Free energy of the three-state Potts ferromagnet on a two-dimensional net with coordination 7

The infinite net has sites A and B in each cell (x,y). The bonds are A–A(1,0), A–A(0,1), A–B, A–B(−1,0), A–B(0,−1), B–B(1,0), B–B(0,1) and their translates, where a bare letter means cell 0. Each site has one of the colours a, b, c, and δᵢⱼ is 1 for equal colours and 0 otherwise. The Boltzmann weight has a factor (3/2)^δᵢⱼ for each bond. Z sums these weights on a box of N sites with free boundaries. Bound p = lim (ln Z)/N, which is −βf per site.

Bounds are rounded outwards (lower ones down, upper ones up). Gaps and percentages come from the printed numbers, unless stated otherwise.

Give the states a, b, c independent probabilities (5/7, 1/7, 1/7) on every site. By Gibbs–Bogoliubov, p is at least any state's entropy plus its mean log weight, here 0.7963 + (27/14) ln(3/2), so p ≥ 1.5782.

Order the sites by y, then x, then letter, and write the weight as a product of one factor W per site, which depends on that site and on a few earlier ones, its shield. Summing over the last site turns its W into a number R(shield), and so on backwards, so each site multiplies Z by between min R and max R. Moving a positive factor from some sites in one W to their translates in another leaves p unchanged, and can make R more even. Each site is numbered 0, and its shield 1, 2, … is the first k of its list, but always includes those before the semicolon, with which it interacts.
A: B(−1,0), A(−1,0), B(0,−1), A(0,−1); B(1,−1), A(1,−1), B(2,−1), A(2,−1), B(−2,0)
B: A, B(−1,0), B(0,−1); B(1,−1), A(1,−1), B(2,−1), A(2,−1), A(−1,0), B(3,−1)
Shield states are listed up to permuting the colours.

With nothing moved, only the sites that interact with site 0 matter.
A: W = (3/2)^(δ₀₁ + δ₀₂ + δ₀₃ + δ₀₄), so R(aaaa) = 81/16 + 2 = 113/16, R(aaab) = R(aaba) = R(abaa) = R(abbb) = 27/8 + 3/2 + 1 = 47/8, R(aabb) = R(abab) = R(abba) = 2×9/4 + 1 = 11/2, and otherwise R = 21/4.
B: W = (3/2)^(δ₀₁ + δ₀₂ + δ₀₃), so R(aaa) = 27/8 + 2 = 43/8, R(aab) = R(aba) = R(abb) = 9/4 + 3/2 + 1 = 19/4, R(abc) = 3×3/2 = 9/2.
Hence 21/4 × 9/2 ≤ e^(2p) ≤ 113/16 × 43/8, and 1.581 ≤ p ≤ 1.819.

At k = 3, move factors from 1,2 of A to 0,1 of B; 3,4 of A to 0,1 of B; 1,2 of B to 0,1 of A and 1,3 of B to 0,3 of A.
A: W = (3/2)^(δ₀₁ + δ₀₂ + δ₀₃ + δ₀₄) · (14/15)^(δ₁₂ + δ₃₄) · (11/10)^(δ₀₁ + δ₀₃), so R(aaaa) = 5.336 + 2×0.871 = 7.078, R(aaab) = R(abaa) = 6.145, R(aaba) = R(abbb) = 5.938, R(aabb) = 2×2.156 + 0.871 = 5.183, R(aabc) = R(abcc) = 5.250, R(abab) = 5.973, R(abac) = 5.723, R(abba) = 5.950, R(abbc) = R(abca) = 5.625, R(abcb) = 5.550.
B: W = (3/2)^(δ₀₁ + δ₀₂ + δ₀₃) · (15/14)^(2δ₀₁) · (10/11)^(δ₁₂ + δ₁₃), so R(aaa) = 3.2020 + 2×0.8264 ≈ 4.855, R(aab) = R(aba) = 2.348 + 1.364 + 0.909 = 4.621, R(abb) = 1.722 + 2.250 + 1 = 4.972, R(abc) = 1.722 + 2×1.500 = 4.722.
Hence, rounding outwards, 5.183 × 4.620 ≤ e^(2p) ≤ 7.079 × 4.972, and 1.587 ≤ p ≤ 1.781.

At k = 4, move factors from 1,2 of A to 0,1 of B; 1,3 of A to 0,4 of B; 3,4 of A to 0,1 of B; 1,2 of B to 0,1 of A and 1,3 of B to 0,3 of A.
A: W = (3/2)^(δ₀₁ + δ₀₂ + δ₀₃ + δ₀₄) · (10/11)^(δ₁₂ + δ₃₄) · (7/8)^δ₁₃ · (10/9)^(δ₀₁ + δ₀₃), so R(aaaa) = 525/88, R(aaab) = R(abaa) = 175/33, R(aaba) = R(abbb) = 35/6, R(aabb) = 2×250/121 + 100/121 = 600/121, R(aabc) = R(abcc) = 170/33, R(abab) = 1519/288, R(abac) = 91/18, R(abba) = 2×5/2 + 1 = 6, R(abbc) = R(abca) = 17/3, R(abcb) = 67/12.
B: W = (3/2)^(δ₀₁ + δ₀₂ + δ₀₃) · (11/10)^(2δ₀₁) · (8/7)^δ₀₄ · (9/10)^(δ₁₂ + δ₁₃), so R(aaaa) = 3.780 + 2×0.810 = 5.400, R(aaab) = 5.044, R(aaba) = R(abaa) = 5.050, R(aabb) = R(abab) = 4.893, R(aabc) = R(abac) = 2.450 + 1.350 + 1.029 = 4.829, R(abba) = 5.324, R(abbb) = 5.386, R(abbc) = 5.208, R(abca) = 5.074, R(abcb) = R(abcc) = 5.029.
Hence, rounding outwards, 600/121 × 4.828 ≤ e^(2p) ≤ 6 × 5.401, and 1.587 ≤ p ≤ 1.740.

Next, arbitrary moved factors are optimized for each side separately, the lower one by a local search. The upper bound is then the Markov entropy decomposition, which replaces the entropy per site by that of a site given its shield. Gaps are relative to Δ = p − 1.5717, the gain over uniformly random states, which is 0.0903 at the midpoint of the best bounds.
k | shield states | p ≥ | p ≤ | gap/Δ | time
3 | 19 | 1.600 | 1.736 | 151% | 0.2 s
4 | 28 | 1.613 | 1.720 | 118% | 0.3 s
5 | 82 | 1.634 | 1.700 | 73% | 0.4 s
6 | 244 | 1.647 | 1.681 | 38% | 0.7 s
7 | 730 | 1.651 | 1.676 | 28% | 3 s
8 | 2,188 | 1.654 | 1.670 | 18% | 4 s
9 | 6,562 | 1.655 | 1.669 | 16% | 23 s

Adding A(1,−1) for A and B(2,−1) for B at k = 6 divides the gap by 1.9, while adding B(−2,0) for A and B(3,−1) for B at k = 9 removes 13% of it. The Bethe approximation, 1.6381, lies 19% of Δ below the best lower bound. At k = 6, the upper bound is 1.819 with nothing moved, no better with one-site factors, 1.686 with pairs and 1.681 with triples, as with all factors. Leaving one site that doesn't interact with site 0 out of a k = 6 shield raises the unrounded upper bound by these shares of Δ: for A, B(1,−1) 23%, A(1,−1) 18%; for B, B(1,−1) 39%, A(1,−1) 14%, B(2,−1) 3.2%.

The local distribution that attains the k = 9 upper bound has, uncertified, ⟨δᵢⱼ⟩ = 0.525, against 0.551 in the product state. With the weight (3/2)^(δᵢⱼ) changed to w^(δᵢⱼ), w = 5/4 gives p ≤ 1.382 and w = 9/5 gives p ≤ 2.108. As p is convex in ln w, with slope (7/2)⟨δᵢⱼ⟩, chords to p ≥ 1.655 prove 0.42 ≤ ⟨δᵢⱼ⟩ ≤ 0.71, averaged over bonds. For the entropy s = p − (7/2)⟨δᵢⱼ⟩ ln(3/2) that means 0.64 ≤ s ≤ 1.08, out of ln 3 = 1.099.